The order of the low levels of two electrons on charges 5/4 and 1 at R = 1 bohr

Two electrons move in the continuum around fixed point charges: X(1) and X(2) are a distance R apart, where R = 1. In atomic units Ĥ = h₁ + h₂ + 1/r₁₂, with h = −∇²/2 − (5/4)/r_X(1) − 1/r_X(2). Energies omit the Coulomb energy among the centres, (5/4)/1 = 1.25. The point group is C∞v, of whose rotations about the z axis only multiples of 45° are used to sort the states. Levels are numbered 1¹Σ⁺, 2¹Σ⁺, … in each sector. How much of their order can be proved?

Bounds are rounded outwards (lower ones down, upper ones up). Gaps come from the printed numbers.

The states of h below −0.131 are counted by the eigenvalues above 1 of its Birman–Schwinger kernel. Expanding that in 1300 Sturmians, with a bound on the rest, shows that eigenvalue number 31 is at most 0.906, so there are only 30: 10×σ + 6×π + 3×δ + φ. Gaussian orbitals |i⟩ approximate those, and 4×σ + 3×π + δ more allow for correlation. Bounds on their residuals prove h ≥ Σ eᵢ|i⟩⟨i| − 0.131(1 − P), where P projects on all 42. These are the main ones used below, with their radius about the centre of charge, their mean inverse distance from each kind of centre (which shows where they sit) and their e:

orbital | √⟨r²⟩ | ⟨1/r_X(1)⟩ | ⟨1/r_X(2)⟩ | e
1σ | 1.07 | 1.38 | 1.21 | −1.7755
2σ | 2.10 | 0.71 | 0.74 | −0.7315
1π | 2.61 | 0.50 | 0.50 | −0.5938
3σ | 3.46 | 0.43 | 0.41 | −0.5251

Without repulsion a configuration has its bare energy, the sum of its e. A state with an electron outside P is only known to lie above −1.7755 − 0.131 = −1.9065, a ceiling on every bound from these orbitals. Bazley's projection restores part of the repulsion: by Cauchy–Schwarz, 1/r₁₂ is at least the operator that is (Q r₁₂ Q)⁻¹ on a set Q of configurations and 0 elsewhere, so that replacement lowers every level. Here Q holds all 1764 products, and the true Ĥ in the same space gives upper bounds (24 s). Each gap is relative to the level's distance below the one-electron ion at −1.775.

level | leading configuration (uncertified) | its bare energy | lower | upper | gap
1¹Σ⁺ | (1σ)² 93% | −1.7755 − 1.7755 = −3.5510 | −2.728 | −2.688 | 4.4%
1³Σ⁺ | 1σ 2σ 87% | −1.7755 − 0.7315 = −2.5070 | −2.057 | −2.052 | 1.8%
2³Σ⁺ | 1σ 3σ 84% | −1.7755 − 0.5251 = −2.3006 | −1.998 | −1.994 | 1.8%
1³Π | 1σ 1π 80% | −1.7755 − 0.5938 = −2.3693 | −1.989 | −1.985 | 1.9%
2¹Σ⁺ | 1σ 2σ 57% | −1.7755 − 0.7315 = −2.5070 | −1.989 | −1.980 | 4.4%
3¹Σ⁺ | 1σ 3σ 63% | −1.7755 − 0.5251 = −2.3006 | −1.972 | −1.963 | 4.8%
1¹Π | 1σ 1π 64% | −1.7755 − 0.5938 = −2.3693 | −1.965 | −1.960 | 2.7%

The same calculation puts every other level at −1.907 or above, so exactly 3·1 + 1·2 + 2·3 + 1·6 = 17 states lie lower, counting each level's spin and spatial degeneracy. The proved order is 1¹Σ⁺ < 1³Σ⁺ < 2³Σ⁺ < {1³Π, 2¹Σ⁺} < {3¹Σ⁺, 1¹Π}, with overlapping enclosures in braces. Repulsion puts 2³Σ⁺ below 2¹Σ⁺, although 1σ 3σ starts 0.2064 above 1σ 2σ.

Separate Temple–Lehmann bounds with correlated Gaussians narrow 1¹Σ⁺ to [−2.69240301, −2.69240088], 1³Σ⁺ to [−2.053142, −2.052877], 1³Π to [−1.986282, −1.986090], 2¹Σ⁺ to [−1.98219, −1.98195] and 3¹Σ⁺ to [−1.96560, −1.96547]. That sharpens the order to 1¹Σ⁺ < 1³Σ⁺ < 2³Σ⁺ < 1³Π < 2¹Σ⁺ < 3¹Σ⁺ < 1¹Π.

Where one configuration makes up at least half of both a triplet and a singlet of the same symmetry, the best of these enclosures test Hund's rule. The means are those of the pure configuration in each spin:

configuration | levels | ⟨r₁₂⟩ | ⟨1/r₁₂⟩ | singlet − triplet | lower level
1σ 2σ | 1³Σ⁺, 2¹Σ⁺ | 2.35, 1.95 | 0.506, 0.717 | [0.070687, 0.071192] | triplet
1σ 3σ | 2³Σ⁺, 3¹Σ⁺ | 3.39, 3.33 | 0.344, 0.418 | [0.02840, 0.03253] | triplet
1σ 1π | 1³Π, 1¹Π | 2.70, 2.47 | 0.441, 0.535 | [0.021090, 0.026282] | triplet